Six quantum particles joined as a network of 10 bonds: bounds from springs

Six distinguishable particles of mass 1 move in the two-dimensional continuum at zero total momentum. They are bonded along 12, 13, 24, 25, 26, 34, 35, 36, 46, 56, and H = Σpᵢ²/2mᵢ + Σ_bonds v(r), with ħ = 1. Bound the ground-state energy E for v = √r and v = r⁴.

Bounds are rounded outwards (lower ones down, upper ones up), and the constants in their formulas in the safe direction. Percentages come from the printed numbers.

If the kinetic energy is at least Σap², with each p conjugate to its bond, then E is at least the sum of the lowest levels e(a) of ap² + v. The naive split divides each particle's 1/2m equally among its bonds. Any springs kr²/2 on the bonds give a split that wastes nothing: if their ground state has ⟨r²⟩ = D on a bond, then a = kD²/2 and p = Σₗ⟨rₗ·r⟩pₗ/⟨r²⟩ (optimized Hall–Post). In the tables D, a and e are rounded down in turn, and sums count each bond of a row. For k = 1 the normal modes' z = ω² solve (z − 2)(z − 3)(z − 4)(z − 5)(z − 6) = 0, and are 2, 3, 4, 5, 6, so Σω = ΣD ≈ 9.832.
bonds | naive a | D | a
12, 13 | 1/4 + 1/8 = 3/8 | 1.08651 | 0.59025
24, 25, 34, 35 | 1/8 + 1/6 = 7/24 | 0.97832 | 0.47855
26, 36 | 1/8 + 1/8 = 1/4 | 0.91325 | 0.41701
46, 56 | 1/6 + 1/8 = 7/24 | 0.95949 | 0.46031

For v = √r, scaling gives e(a) ≥ 1.51575 a^(1/5). The best springs obey k ∝ 1/D^(3/4), solved by iteration (0.05 s) and rounded.
bond | naive e | e at k = 1 | tuned k | D | a | e
12 (×2) | 1.245 | 1.36406 | 0.84 | 1.17004 | 0.57497 | 1.35692
24 (×4) | 1.184 | 1.30801 | 0.94 | 1.00805 | 0.47759 | 1.30749
26 (×2) | 1.148 | 1.27249 | 1 | 0.92940 | 0.43189 | 1.28145
46 (×2) | 1.184 | 1.29788 | 0.96 | 0.97859 | 0.45966 | 1.29752
Summing over bonds gives E ≥ 11.890 (naive), 13.10090 (k = 1) and 13.10174 (tuned k). Parabolas α + 0.361 kr²/2 that touch v lie above it, so envelope theory gives Σα + Σω ≤ 8.553 + 9.494 × √0.361, and E ≤ 14.258. A Gaussian with variances sD has ⟨H⟩ ≤ 2.3735/s + 10.824 s^(1/4), so E ≤ 13.180 at s = 0.9. Write it as exp(−ρ²/4s). Any function of this hyperradius ρ sees at most −0.94940∇² + 6.2038 √ρ in 10 dimensions, the operator that reproduces those terms, so E ≤ 13.159. A sum of 50 Gaussians reaches 13.136 (14 s).
Thus 13.10174 ≤ E ≤ 13.136. Relative to the best upper bound, the three splits fall short by 9.5%, 0.27% and 0.26%, and the envelope misses by 8.5%. Tuning the springs closes 2% of the gap left at k = 1.

For v = r⁴, scaling gives e(a) ≥ 2.34482 a^(2/3). The best springs obey k ∝ D, solved by iteration (0.05 s) and rounded.
bond | naive e | e at k = 1 | tuned k | D | a | e
12 (×2) | 1.219 | 1.64993 | 1 | 1.09623 | 0.60086 | 1.66964
24 (×4) | 1.031 | 1.43458 | 0.93 | 1.01541 | 0.47944 | 1.43636
26 (×2) | 0.930 | 1.30880 | 0.88 | 0.95823 | 0.40401 | 1.28145
46 (×2) | 1.031 | 1.39790 | 0.92 | 1.00290 | 0.46267 | 1.40267
Summing over bonds gives E ≥ 10.484 (naive), 14.45158 (k = 1) and 14.45296 (tuned k). Parabolas α + 2.67 kr²/2 that touch v lie below it, so envelope theory gives Σα + Σω ≥ −3.877 + 9.501 × √2.67, and E ≥ 11.647. A Gaussian with variances sD has ⟨H⟩ ≤ 2.3755/s + 83.007 s², so E ≤ 14.678 at s = 0.243. Functions of its hyperradius see at most −0.95020∇² + 0.69173 ρ⁴ in 10 dimensions, so E ≤ 14.598. A sum of 50 Gaussians reaches 14.536 (2.3 s).
Thus 14.45296 ≤ E ≤ 14.536. Relative to the best upper bound, the three splits fall short by 28%, 0.58% and 0.57%, and the envelope misses by 20%. Tuning the springs closes 2% of the gap left at k = 1.